A moment bootstrap for the extended Hubbard model on a branched chain with four sites per cell at n = 1

Spin-½ electrons move on an infinite one-dimensional lattice with sites A, B, C and D in each cell. Each cell's bonds, with the far end's cell offset in brackets, are of three types:
  α: A–B, A–D
  β: A–C
  γ: C–C(1)
Coordination numbers are 3 for A and C, and 1 for B and D.

  H = Σ_bonds [−t T_ij + V q_i q_j] + Σ_sites (U/2) q_i²,

with T_ij = Σ_σ (c†_iσ c_jσ + h.c.) and q_i = n_i − 1. Here t = 1, V = 3 and U = 8. There is n = 1 electron per site, and e is the ground-state energy per site. Which families of operators raise the lower bound on e most?

Bounds on e are rounded outwards (lower ones down, upper ones up). Gaps and percentages come from the rounded bounds.

For any operators O_a, the matrix ⟨O_a† O_b⟩ is positive semidefinite. The expectation values (moments) of a ground state averaged over the symmetries of H, particle–hole included, obey this. So the least energy of all symmetric moments that do, and that have the given density, is a lower bound, which a sum of squares certifies. Sites are named by position, so B1 is site B of cell 1. The equations of motion
  [c↑(A0), H] = 8(n↓(A0) − ½) c↑(A0) − [c↑(B0) + c↑(C0) + c↑(D0)] + 3 [q(B0) + q(C0) + q(D0)] c↑(A0),
  [c↑(B0), H] = −c↑(A0) + 8(n↓(B0) − ½) c↑(B0) + 3 q(A0) c↑(B0),
  [c↑(C1), H] = −[c↑(C0) + c↑(A1) + c↑(C2)] + 8(n↓(C1) − ½) c↑(C1) + 3 [q(C0) + q(A1) + q(C2)] c↑(C1)
suggest which O to try.

Positive density matrices on single bonds, kept throughout, give e ≥ −1.5616. At that optimum the amplitudes g = ⟨c†_i↑ c_j↑⟩ around site A have Σg² = 3 × 0.485² ≈ 0.706, above Pauli's limit ⟨n↑⟩(1 − ⟨n↑⟩) = 0.500 × 0.500 ≈ 0.250. Operators are taken from windows: those of radius 0 to 4, counted in bonds, around the sites C0 C1 hold 2, 6, 14, 22 and 30 sites. Taking as O every c_i and c†_i in the largest window gives −1.0134. That optimum has Σg² = 2 × 0.3057² + 0.2396² ≈ 0.244. The site is empty, spin up, spin down or doubly occupied with probabilities 0.052, 0.448, 0.448 and 0.052, for which Cauchy–Schwarz allows 0.448(√0.052 + √0.052)² ≈ 0.093, so no state has these moments. Adding b_iσ = (2n_i,−σ − 1)c_iσ gives −0.8260. With windows of radius 0, 1, 2, 3 and 4 this bound is −1.5616, −1.1912, −0.8339, −0.8278 and −0.8260.

Upper bounds come from trial states. Uncorrelated sites, filled at random so as to minimize just the on-site terms, have energy 0. A Hartree–Fock state in a doubled cell (local spins up to 0.46, hardly any net spin) gives e ≤ −0.3672. Matrix-product states of bond dimension 16, 40 and 100 give e ≤ −0.4333, −0.4402 and −0.4410. A gap is the distance from a lower bound to −0.4410, relative to the energy 0.4410 gained over the uncorrelated sites.

Each round now tries every remaining family and keeps the best. One-site operators fill the window of radius 3, and the others that of radius 2, which has 13 bonds. Here a pair i, j is a bond; a triple i, j, k is any three connected sites; S is the spin. Adjoints and all spin components are included. The 4-site ρ is the density matrix of the sites A0 B0 C0 C1. A ground state also has ⟨[H, O]⟩ = 0, which is tried for number-conserving O of low degree whose equation needs no new moments. Trials above a size limit were skipped. Each entry is the rise of the rounded lower bound, in percent of the distance 0.3850 from −0.8260 to the upper bound, and 0 stands for anything under 0.05.
family | new moments at first | round 1 | round 2 | round 3 | round 4 | round 5 | round 6
{n_i, n_i², S_i, c†_i c_j} | 218 | 68.8 | kept | kept | kept | kept | kept
{c_i c_i, c_i c_j} | 74 | 0 | 1.1 | 0.2 | 0.1 | 0.1 | not tried
q_i c_j | 138 | 62.5 | 1.2 | 1.4 | 0.4 | 0.4 | not tried
S_i c_j | 168 | 32.0 | 7.7 | 5.4 | 0.6 | 0.4 | kept
c†_i c_j c_j | 136 | 6.4 | 0 | 0 | 0 | 0 | not tried
S_i S_j | 56 | 0.6 | 8.6 | 6.3 | kept | kept | kept
{c†_i b_j, b†_i b_j} | 318 | 0.9 | 9.8 | kept | kept | kept | kept
q_i q_j c_k | 500 | 0.1 | 0 | 0 | 0 | not tried | not tried
c_i c_j c_k | 135 | 0 | 0.8 | 0.1 | 0.2 | 0.1 | not tried
4-site ρ | 456 | 31.2 | 6.8 | 3.1 | 2.4 | kept | kept
⟨[H, O]⟩ = 0 | 0 | no equations | no equations | 0.4 | 0.2 | 0.1 | 0.2
Once {n_i, n_i², S_i, c†_i c_j} is in, the gain from {c†_i b_j, b†_i b_j} grows from 0.9% to 9.8%. Once {n_i, n_i², S_i, c†_i c_j} is in, the gain from S_i S_j grows from 0.6% to 8.6%. Most of what q_i c_j offered in round 1 is also supplied by {n_i, n_i², S_i, c†_i c_j}. Most of what 4-site ρ offered in round 1 is also supplied by {n_i, n_i², S_i, c†_i c_j}.

In the ladder each row adds to those above it. The last columns are some uncertified means at one optimum. Sums and limits use their unrounded values.
added | moments | largest matrix | seconds for this solve alone | lower bound | gap | q_i² on A | q_i² on B and D | T_ij on α | q_i q_j on α | T_ij on β | Σg² | its Cauchy–Schwarz limit
bonds only | 21 | 4 | <0.1 | −1.5616 | 254% | 0.379 | 0.379 | 1.940 | −0.379 | 1.940 | 0.706 | 0.235
c_i | 46 | 30 | <0.1 | −1.0134 | 130% | 0.104 | 0.104 | 1.223 | −0.104 | 0.958 | 0.244 | 0.093
b_i | 105 | 60 | 0.1 | −0.8260 | 87% | 0.332 | 0.141 | 1.198 | −0.141 | 0.781 | 0.218 | 0.222
{n_i, n_i², S_i, c†_i c_j} | 323 | 71 | 0.2 | −0.5612 | 27% | 0.186 | 0.087 | 0.916 | −0.070 | 0.767 | 0.142 | 0.152
{c†_i b_j, b†_i b_j} | 925 | 149 | 3 | −0.5234 | 19% | 0.220 | 0.087 | 0.888 | −0.080 | 0.749 | 0.134 | 0.171
S_i S_j | 1113 | 162 | 3 | −0.4991 | 13% | 0.226 | 0.092 | 0.879 | −0.084 | 0.720 | 0.129 | 0.175
4-site ρ | 1457 | 162 | 4 | −0.4899 | 11% | 0.219 | 0.089 | 0.873 | −0.080 | 0.701 | 0.126 | 0.171
S_i c_j | 1597 | 162 | 5 | −0.4882 | 11% | 0.217 | 0.088 | 0.872 | −0.080 | 0.683 | 0.124 | 0.170
⟨[H, O]⟩ = 0 | 1597 | 162 | 3 | −0.4874 | 11% | 0.214 | 0.087 | 0.867 | −0.078 | 0.678 | 0.123 | 0.168
A spin with three neighbours has Σ_j S_i·S_j ≥ −1.25. In the row '{c†_i b_j, b†_i b_j}', site A holds a spin with probability 0.780, which allows −0.975, yet the sum is −1.079. The later rows respect this to 0.01 at that site.

From the bound −0.4874 after round 6, leaving out {n_i, n_i², S_i, c†_i c_j} costs 0.1164; {c†_i b_j, b†_i b_j} costs 0.0092; 4-site ρ costs 0.0090; S_i S_j costs 0.0026; c_i costs 0.0021; S_i c_j costs 0.0021; b_i costs 0.0014; ⟨[H, O]⟩ = 0 costs 0.0008.

The gap 0.0464 of the best bound splits among the terms of H by the difference of their uncertified means:
term | coefficient per site | mean in the bound | in the best trial state | part of the gap
q_i² on A | 1 | 0.2136 | 0.1866 | −0.0270
q_i² on B and D | 2 | 0.0868 | 0.0777 | −0.0182
q_i² on C | 1 | 0.2788 | 0.1862 | −0.0926
T_ij on α bonds | −0.5 | 0.8672 | 0.8619 | 0.0027
q_i q_j on α bonds | 1.5 | −0.0781 | −0.0713 | 0.0102
T_ij on β bonds | −0.25 | 0.6784 | 0.5634 | 0.0288
q_i q_j on β bonds | 0.75 | −0.0984 | −0.0523 | 0.0346
T_ij on γ bonds | −0.25 | 0.9539 | 0.7812 | 0.0432
q_i q_j on γ bonds | 0.75 | −0.1610 | −0.0746 | 0.0648
These approximate parts add up to 0.0465.

Result: −0.4874 ≤ e ≤ −0.4410, a gap of 11%. The best mean-field energy found, −0.3672, is too high by 0.0738 to 0.1202.